An electron in an orthorhombic nanocrystal with 16 facets

In nm, the crystal is cut out by x ≤ 5, y ≤ 4, x + y ≤ 6, x + z ≤ 7 and y + z ≤ 7, with their images under all sign changes. Bound the lowest eigenvalue λ of the continuum −∇² with hard walls, and the confinement energy 38.1λ/m meV for an effective mass of m = 0.067 electron masses.

Bounds are rounded outwards (lower ones down, upper ones up). Gaps, percentages and energies in meV come from the printed bounds.

facet | copies | corners | area | distance from (0, 0, 0) | copies×area/distance
x = 5 | 2 | (5, −1, −2), (5, 1, −2), (5, 1, 2), (5, −1, 2) | 8 | 5 | 16/5
y = 4 | 2 | (−2, 4, −3), (−2, 4, 3), (2, 4, 3), (2, 4, −3) | 24 | 4 | 12
x + y = 6 | 4 | (5, 1, −2), (3, 3, −4), (2, 4, −3), (2, 4, 3), (3, 3, 4), (5, 1, 2) | 19√2 | 3√2 | 76/3
x + z = 7 | 4 | (5, −1, 2), (5, 1, 2), (3, 3, 4), (0, 0, 7), (3, −3, 4) | 17√2 | 7√2/2 | 136/7
y + z = 7 | 4 | (−2, 4, 3), (−3, 3, 4), (0, 0, 7), (3, 3, 4), (2, 4, 3) | 14√2 | 7√2/2 | 16

The volume is 80/3 + 64 + 152 + 476/3 + 392/3 = 532, and a ball of that volume has a lower level (Faber–Krahn), so λ ≥ 0.3906. A trial state that is constant on scaled copies of the surface gives λ ≤ π²Σ(area/distance)/(3×volume) ≈ π²×75.962/(3×532.00), at most 0.4698.

The section at height z or −z has the area S = 62 for 0 ≤ z ≤ 2, 62 + 4z − 2z² for 2 ≤ z ≤ 3, 68 + 8z − 4z² for 3 ≤ z ≤ 4 and 196 − 56z + 4z² for 4 ≤ z ≤ 7. By Faber–Krahn in the plane it costs at least V = (2.4048255…)²π/S, so the lowest level of −f″ + Vf is a lower bound. With each slab's least V, integrate −f″ + Vf = 0.382f downwards from f(7) = 0:

down to z | largest S | V ≥ | −f′/f
6.8 | 0.1600 | 113 | 10.9
6.4 | 1.440 | 12.6 | 3.72
6 | 4.000 | 4.54 | 2.29
5.6 | 7.840 | 2.31 | 1.63
5.2 | 12.96 | 1.40 | 1.25
4.8 | 19.36 | 0.938 | 0.985
4.4 | 27.04 | 0.671 | 0.792
4 | 36.00 | 0.504 | 0.639
3.6 | 44.96 | 0.404 | 0.516
3.2 | 52.64 | 0.345 | 0.415
2.8 | 57.52 | 0.315 | 0.333
2.4 | 60.08 | 0.302 | 0.265
2 | 62.00 | 0.293 | 0.207
1.6 | 62.00 | 0.293 | 0.158
1.2 | 62.00 | 0.293 | 0.115
0.8 | 62.00 | 0.293 | 0.076
0.4 | 62.00 | 0.293 | 0.039
0 | 62.00 | 0.293 | 0.0033

With no node and f still growing at the middle, λ ≥ 0.382. Among states even under x → −x, y → −y and z → −z, Liu's Crouzeix–Raviart bound (10257 faces) puts the first two levels above 0.397 and 1.04. Given the second, Lehmann–Goerisch turns each Ritz upper bound into a lower one, here with polynomials on 95 tetrahedra:

degree | functions | lower | upper | gap/upper | time
2 | 127 | 0.4143 | 0.4215 | 1.7% | 30 ms
3 | 425 | 0.41698 | 0.41735 | 0.089% | 60 ms
4 | 1006 | 0.417111 | 0.417186 | 0.018% | 0.1 s
6 | 3397 | 0.417143 | 0.417154 | 0.0026% | 0.7 s

With 0.417143 ≤ λ ≤ 0.417154, the energy is 237.211 to 237.218 meV, of which Faber–Krahn proves 94% and the slices 92%. The lowest level that is odd under x → −x lies in [0.85527, 0.85552], by the same method, so it is 249.13 to 249.29 meV higher. The lowest level that is odd under y → −y lies in [0.95664, 0.95701], by the same method, so it is 306.78 to 307.00 meV higher. The lowest level that is odd under z → −z lies in [0.73735, 0.73751], by the same method, so it is 182.08 to 182.18 meV higher.